Ranking 4 shapes of H₆⁵⁺

Shape I: Sites 1–6 are fixed at (0,0,0), (0,1,1), (1,0,0), (1,0,1), (1,1,1) and (2,1,1), in units of 2.8.
Shape II: Sites 1–6 are fixed at (0,0,0), (0,0,1), (1,0,1), (1,1,0), (1,1,1) and (2,1,1), in units of 2.8.
Shape III: Sites 1–6 are fixed at (0,0,1), (0,1,1), (0,2,1), (1,1,0), (1,1,1) and (2,1,1), in units of 2.8.
Shape IV: Sites 1–6 are fixed at (0,0,0), (0,0,1), (0,1,0), (0,1,1), (1,0,1) and (1,1,1), in units of 2.8.
Each site holds a proton. An electron in ℝ³ has H = −½Δ − Σ Zᵢ/rᵢ in atomic units, Zᵢ being the 6 charges and rᵢ its distances to them. How do I, II, III and IV rank by the ground energy E, and by E + U with the nuclear repulsion U?

Bounds are rounded outwards (lower ones down, upper ones up). Differences and the percentage come from the printed bounds.

First, each one's point group, its repulsion, and the upper bound from an atomic orbital exp(−Zᵢrᵢ) on the best site:
I (C₁): U = 5/2.8 + 5/√15.68 + 3/√23.52 + 1/5.6 + 1/√47.04 is in [3.99136, 3.99137]. Site 5 feels the potential 3/2.8 + 1/3.96 + 1/4.85 ≈ 1.53, and gives E ≤ −2.01.
II (C₁): U = 5/2.8 + 6/√15.68 + 2/√23.52 + 1/√39.2 + 1/√47.04 is in [4.01885, 4.01886]. Site 5 is as in I.
III (Cs): U = 5/2.8 + 4/√15.68 + 2/√23.52 + 2/5.6 + 2/√39.2 is in [3.88484, 3.88485]. Site 5 feels the potential 3/2.8 + 2/3.96 ≈ 1.58, and gives E ≤ −2.06.
IV (C₂v): U = 7/2.8 + 6/√15.68 + 2/√23.52 is in [4.42762, 4.42763]. Site 2 feels the potential 3/2.8 + 2/3.96 ≈ 1.58, and gives E ≤ −2.06.

By Lieb's monotonicity theorem, E can't fall if none of the 15 distances shrinks.
E(IV) ≤ E(III): sending IV's sites 1–6 to III's 1, 2, 4, 5, 3, 6 stretches R₁₃ from 2.8 to 4.85, R₁₅ from 3.96 to 5.6, R₁₆ from 4.85 to 6.26, R₂₆ from 3.96 to 5.6 and R₅₆ from 2.8 to 6.26.

Write E = −k²/2. Relative to −½Δ + k²/2, each k/rᵢ has the eigenvalue 1/n on the nth shell of Sturmians (hydrogen orbitals with exponent k) about its site. Raising these to 1/(N+1) past shell N can only strengthen the attraction, and dropping them only weaken it, so finite matrices enclose E (Birman–Schwinger). The table has these enclosures, and how many of the 6 pairs they order.
N | I | II | III | IV | by E | by E+U | time
2 | [−3.58, −1.17] | [−3.58, −1.18] | [−3.58, −1.15] | [−3.58, −1.29] | 0 | 0 | 60 ms
4 | [−2.31, −1.84] | [−2.32, −1.84] | [−2.32, −1.81] | [−2.41, −2.07] | 0 | 0 | 0.1 s
6 | [−2.190, −2.110] | [−2.195, −2.109] | [−2.190, −2.100] | [−2.327, −2.274] | 3 | 5 | 0.3 s
8 | [−2.172, −2.141] | [−2.176, −2.145] | [−2.170, −2.137] | [−2.314, −2.291] | 3 | 5 | 1.5 s

N = 8 leaves open I/II, I/III, II/III in E, and I/II in E + U. The ground state is invariant under its point group, and the same shells give a floor ρ under the second invariant level. So an invariant Gaussian trial function with variance σ² has Temple's E ≥ ⟨H⟩ − σ²/(ρ − ⟨H⟩).
I: 678 functions (17 s) give E ≤ ⟨H⟩ ≤ −2.160196 and σ² ≤ 2.34×10⁻⁵; with ρ = −1.95, E(I) ≥ −2.160196 − 2.34×10⁻⁵/0.210196 ≥ −2.16031.
II: 678 functions (18 s) give E ≤ ⟨H⟩ ≤ −2.164242 and σ² ≤ 2.62×10⁻⁵; with ρ = −1.96, E(II) ≥ −2.164242 − 2.62×10⁻⁵/0.204242 ≥ −2.16438.
III: 441 functions (13 s) give E ≤ ⟨H⟩ ≤ −2.157667 and σ² ≤ 2.70×10⁻⁵; with ρ = −1.94, E(III) ≥ −2.157667 − 2.70×10⁻⁵/0.217667 ≥ −2.15780.

With the best bounds above, the differences in E are II − IV in [0.126, 0.150], I − II in [0.00393, 0.00419] and III − I in [0.00239, 0.00265]. So IV < II < I < III. The widest enclosure is 17% of the least difference between IV and III, 0.1332. The single orbitals wrongly put III below I and III below II. The differences in E + U are I − III in [0.10386, 0.10414], II − I in [0.02329, 0.02357] and IV − II in [0.259, 0.283]. So III < I < II < IV.